Ten impenetrable particles of unequal masses

Point particles of masses 1, 2, 1, 1, 2, 1, 2, 1, 2 and 1 keep that order in a hard box of length 1. H = −Σ(1/mᵢ)∂ᵢ², and ψ vanishes at every contact, so this is a billiard in a 10-simplex. Bound its ground energy E, in units of π².

Bounds are rounded outwards (lower ones down, upper ones up). Percentages come from the printed bounds.

Equal masses m are free fermions with E = 385/m, and adding mass lowers E, so 385/2 ≤ E ≤ 385.

Let s₀, …, s₁₀ be the gaps. Their product φ is positive, and its local energy Hφ/φ, whose minimum is a lower bound (Barta), is 2/(s₀s₁) + 1/(s₁s₂) + 2/(s₂s₃) + 2/(s₃s₄) + 1/(s₄s₅) + 2/(s₅s₆) + 1/(s₆s₇) + 2/(s₇s₈) + 1/(s₈s₉) + 2/(s₉s₁₀). Apply AM–GM with the weights (8, 3, 6, 6, 4, 7, 3, 7, 3, 8)/55. The resulting monomial is least at s = (8, 11, 9, 12, 10, 11, 10, 10, 10, 11, 8)/110, so π²E ≥ 8×55³/(6²¹·7¹⁴·8³⁶·9⁹·10⁴⁰·11³³·12¹²)^(1/55), or E ≥ 191.7.

Dropping the kinetic energy of every (k + 1)-th particle turns it into a wall that may stand anywhere. A block between walls costs e/length², and by Hölder the blocks together cost at least (Σ∛e)³. Unequal blocks are triangles and tetrahedra, certified by finite elements. Their e and all cube roots are rounded down.

k | frozen particles | blocks' masses and e | cost
1 | 1, 3, 5, 7, 9 | (2) 1/2; (1) 1; (1) 1; (1) 1; (1) 1 | (0.793 + 1 + 1 + 1 + 1)³ ≥ 110.1
1 | 2, 4, 6, 8, 10 | (1) 1; (1) 1; (2) 1/2; (2) 1/2; (2) 1/2 | (1 + 1 + 0.793 + 0.793 + 0.793)³ ≥ 83.97
2 | 1, 4, 7, 10 | (2, 1) 3.643; (2, 1) 3.643; (1, 2) 3.643 | (1.538 + 1.538 + 1.538)³ ≥ 98.22
2 | 2, 5, 8 | (1) 1; (1, 1) 5; (1, 2) 3.643; (2, 1) 3.643 | (1 + 1.709 + 1.538 + 1.538)³ ≥ 193.6
2 | 3, 6, 9 | (1, 2) 3.643; (1, 2) 3.643; (2, 1) 3.643; (1) 1 | (1.538 + 1.538 + 1.538 + 1)³ ≥ 176.9
3 | 1, 5, 9 | (2, 1, 1) 11.25; (1, 2, 1) 11.72; (1) 1 | (2.240 + 2.271 + 1)³ ≥ 167.3
3 | 2, 6, 10 | (1) 1; (1, 1, 2) 11.25; (2, 1, 2) 8.892 | (1 + 2.240 + 2.071)³ ≥ 149.8
3 | 3, 7 | (1, 2) 3.643; (1, 2, 1) 11.72; (1, 2, 1) 11.72 | (1.538 + 2.271 + 2.271)³ ≥ 224.7
3 | 4, 8 | (1, 2, 1) 11.72; (2, 1, 2) 8.892; (2, 1) 3.643 | (2.271 + 2.071 + 1.538)³ ≥ 203.2

Each particle moves in k of its k + 1 rows, so E ≥ 110.1 + 83.97 ≥ 194.0, E ≥ (98.22 + 193.6 + 176.9)/2 ≥ 234.3 and E ≥ (167.3 + 149.8 + 224.7 + 203.2)/3 ≥ 248.3. From above, try Πsᵃ, with a power a for each gap.

gap | adjacent Σ1/m | a | Σ(1/m)/(2a − 1) | mean s
s₀ | 1 | 5/4 | 2/3 | 3.5/43.5 = 0.080
s₁ | 1 + 1/2 = 3/2 | 3/2 | 3/4 | 4/43.5 = 0.092
s₂ | 1/2 + 1 = 3/2 | 3/2 | 3/4 | 4/43.5 = 0.092
s₃ | 1 + 1 = 2 | 7/4 | 4/5 | 4.5/43.5 = 0.103
s₄ | 1 + 1/2 = 3/2 | 3/2 | 3/4 | 4/43.5 = 0.092
s₅ | 1/2 + 1 = 3/2 | 3/2 | 3/4 | 4/43.5 = 0.092
s₆ | 1 + 1/2 = 3/2 | 3/2 | 3/4 | 4/43.5 = 0.092
s₇ | 1/2 + 1 = 3/2 | 3/2 | 3/4 | 4/43.5 = 0.092
s₈ | 1 + 1/2 = 3/2 | 3/2 | 3/4 | 4/43.5 = 0.092
s₉ | 1/2 + 1 = 3/2 | 3/2 | 3/4 | 4/43.5 = 0.092
s₁₀ | 1 | 5/4 | 2/3 | 3.5/43.5 = 0.080

With Σ(2a + 1) = 43.5 and the fourth column's sum, Dirichlet's integral gives π²E ≤ 42.5×41.5×(122/15)/4. A polynomial factor improves on it:

degree | terms | E ≤ | excess over 248.3 | time
0 | 1 | 363.4 | 46% | 8 ms
1 | 11 | 363.4 | 46% | 9 ms
2 | 66 | 334.3 | 35% | 20 ms
3 | 286 | 328.3 | 32% | 0.1 s

So 248.3 ≤ E ≤ 328.3, where the lower bound is that of k = 3. The last trial state has the mean gaps (0.079, 0.092, 0.092, 0.103, 0.093, 0.093, 0.093, 0.092, 0.092, 0.092, 0.079).